How strongly can an electron–hole liquid bind?

Electrons of charge −1 and principal masses 1, 1 and 2 neutralize holes of charge 1 and principal masses 0.5, 0.5 and 5, in three dimensions, with Coulomb forces, in Hartree units. Both are fermions, whose numbers of flavours (spins and valleys, electrons first) are (2, 1), (4, 8), (6, 4), (8, 4) or (12, 8). We bound e, the least energy per hole over all numbers of particles.

The ratios of lower to upper bounds come from the printed numbers, and are rounded up.

Freeze one species, and let the other, with ν flavours and density ρ, move among them. By the Lieb–Thirring inequality its kinetic energy is at least K∫ρ^(5/3), with K = 0.3(6π²/(1.456ν))^(2/3)/m, where the geometric mean mass m is 1.26 for electrons and 1.078 for holes. Each step is rounded to the safe side.

Baxter's inequality bounds the whole Coulomb energy by −pΣ1/Dᵢ, Dᵢ being a moving particle's distance to the nearest frozen one, and p = 3. Add and subtract μ for each moving particle. Minimizing over ρ, the well (p/r − μ)₊ around each frozen particle costs at most w/√μ, with w = (π²/2)(0.6/K)^(3/2)p³. So e ≥ −μ − w/√μ.

Flavours | (2, 1) | (4, 8) | (6, 4) | (8, 4) | (12, 8)
electrons move: K | 1.773 | 1.117 | 0.8527 | 0.7039 | 0.5372
w | 26.23 | 52.46 | 78.65 | 104.9 | 157.3
best μ | 5.56 | 8.83 | 11.6 | 14.0 | 18.4
e ≥ | −16.7 | −26.5 | −34.7 | −42.1 | −55.1
holes move: K | 3.291 | 0.8228 | 1.306 | 1.306 | 0.8228
w | 10.38 | 82.97 | 41.50 | 41.50 | 82.97
best μ | 3.00 | 12.0 | 7.55 | 7.55 | 12.0
e ≥ | −9.00 | −36.0 | −22.7 | −22.7 | −36.0

Thomas–Fermi theory keeps the screening. By Teller's theorem its molecules lie above their separate atoms. For an atom of charge z, any screened potential zχ(br)/r with χ(0) = 1 gives E ≥ −1.6π(0.6/K)^(3/2)z^(5/2)I/√b − z²bJ/2, with I = ∫χ^(5/2)dy/√y and J = ∫χ′²dy. The best b turns that into −cz^(7/3)/K.

χ(y) | I, a Beta function | J | c ≤
(1 − y), cut at 1 | B(1/2, 7/2) = 0.9817 | 1 | 2.609
(1 − y)², cut at 1 | B(1/2, 6) = 0.7388 | 4/3 | 2.376
(1 + y)^(−3/2) | B(1/2, 13/4) = 1.022 | 9/16 | 2.212
(1 + y)^(−4) | B(1/2, 19/2) = 0.5827 | 16/9 | 2.232

By the Lieb–Oxford inequality, exchange and correlation gain at most 1.64∫ρ^(4/3). A share x of the kinetic energy caps that at 1.64²/(4xK) for each moving particle. So e ≥ −a/(1 − x) − s/x, which at best is −(√a + √s)², with the atoms' a = 2.212/K and s = 0.6724/K. Finally, split H = (T₁ + θV) + (T₂ + (1 − θ)V) to use both kinetic energies. Bounds −A and −B go with the coupling's square, so e ≥ −θ²A − (1 − θ)²B, or −AB/(A + B) at best.

Flavours | (2, 1) | (4, 8) | (6, 4) | (8, 4) | (12, 8)
electrons move: a | 1.248 | 1.981 | 2.595 | 3.143 | 4.118
s | 0.3793 | 0.6020 | 0.7886 | 0.9553 | 1.252
e ≥ | −3.01 | −4.77 | −6.25 | −7.57 | −9.92
holes move: a | 0.6722 | 2.689 | 1.694 | 1.694 | 2.689
s | 0.2044 | 0.8173 | 0.5149 | 0.5149 | 0.8173
e ≥ | −1.62 | −6.48 | −4.08 | −4.08 | −6.48
electrons' θ, by Teller | 0.35 | 0.58 | 0.39 | 0.35 | 0.40
e ≥, both, by Baxter | −5.85 | −15.3 | −13.8 | −14.8 | −21.8
e ≥, both, by Teller | −1.06 | −2.75 | −2.47 | −2.66 | −3.92

From above, distant excitons with a spherical 1s orbital and the direction-averaged reduced mass 30/67 give e ≤ −0.2238. Fermi seas at hole density n give tn^(2/3) − un^(1/3), or −u²/(4t) at best.

Flavours | (2, 1) | (4, 8) | (6, 4) | (8, 4) | (12, 8)
t, kinetic | 6.510 | 2.494 | 2.775 | 2.584 | 1.748
u, exchange | 1.565 | 0.9974 | 1.032 | 0.9862 | 0.8195
e ≤, seas | −0.0940 | −0.0997 | −0.0959 | −0.0940 | −0.0960
best lower/best upper | 4.74 | 12.3 | 11.1 | 11.9 | 17.6

So the matter is stable, and its binding is known to within a factor that runs from 4.74 to 17.6.